Onsager's bound for 15 line charges in a round harmonic trap

15 classical line charges (or point vortices) move in a plane: 10 of kind A (charge q = 1), 3 of kind B (charge q = 2) and 2 of kind C (charge q = 8). A pair at distance r has the energy −qq′ ln r, and the trap gives each particle qρ²/2, where ρ is its distance from the centre. Enclose the lowest energy E₀.

Bounds are rounded outwards (lower ones down, upper ones up). Gaps come from the printed bounds.

Onsager's idea is to smear each charge over a disc of radius a. By Newton's theorem that can only lower the repulsions, and it adds the self-energy q²(1/8 − ½ ln a). The result is a charged fluid, whose energy is convex in its density, so it can't lie below the fluid's equilibrium.

The fluid. A layer that encloses the charge y balances at ρ² = y, and adds (y/2)(1 − ln y) per unit charge, whose integral is y²(3/8 − ¼ ln y). Here y runs from 0 to 32, so ρ runs from 0 to 5.6569 and the energy is −503.228.

Smearing also raises a particle's trap energy by (1/4)qa². The two costs are least at a² = q, when the disc has the fluid's density, and then total q²(3/8 − ½ ln a). The table uses the unrounded a.
kind | a | cost each | cost in all
A | 1 | 0.375 | 3.750
B | 1.4142 | 0.80685 | 2.421
C | 2.8284 | −9.27106 | −18.542
Subtracting (−12.371) gives E₀ ≥ −490.857.

The best of 300 numerical descents gives −490.857 ≤ E₀ ≤ −490.545. Its particles lie at these ρ:
kind | fluid | crystal | 2a | median distance to the nearest particle of any kind
A | 0.00–5.66 | 1 at 1.31, 2 at 2.68–2.87, 1 at 4.52, 6 at 4.89–5.03 | 2.00 | 1.78
B | 0.00–5.66 | 3 at 4.26–4.34 | 2.83 | 2.13
C | 0.00–5.66 | 2 at 2.94–2.97 | 5.66 | 3.42

Overlapping discs account for 11.5% of the gap (uncertified, from unrounded values): 5 AA pairs within 2.00, the closest at 1.62 (2.2%); 9 AB pairs within 2.41, the closest at 2.08 (2.6%); 7 AC pairs within 3.83, the closest at 3.41 (6.5%); 3 BC pairs within 4.24, the closest at 4.14 (under 0.1%) and 1 CC pair within 5.66, the closest at 5.46 (0.2%). The rest is the smeared crystal's energy above the fluid's. Relative to Σq² = 150, the gap is 0.21%. Other shapes, each at its best size, do no better:
smearing | lower bound | gap
hollow rings | −498.10 | 5.0%
Gaussian clouds | −493.76 | 2.1%
discs of one radius, 2.165 | −501.6 | 7.4%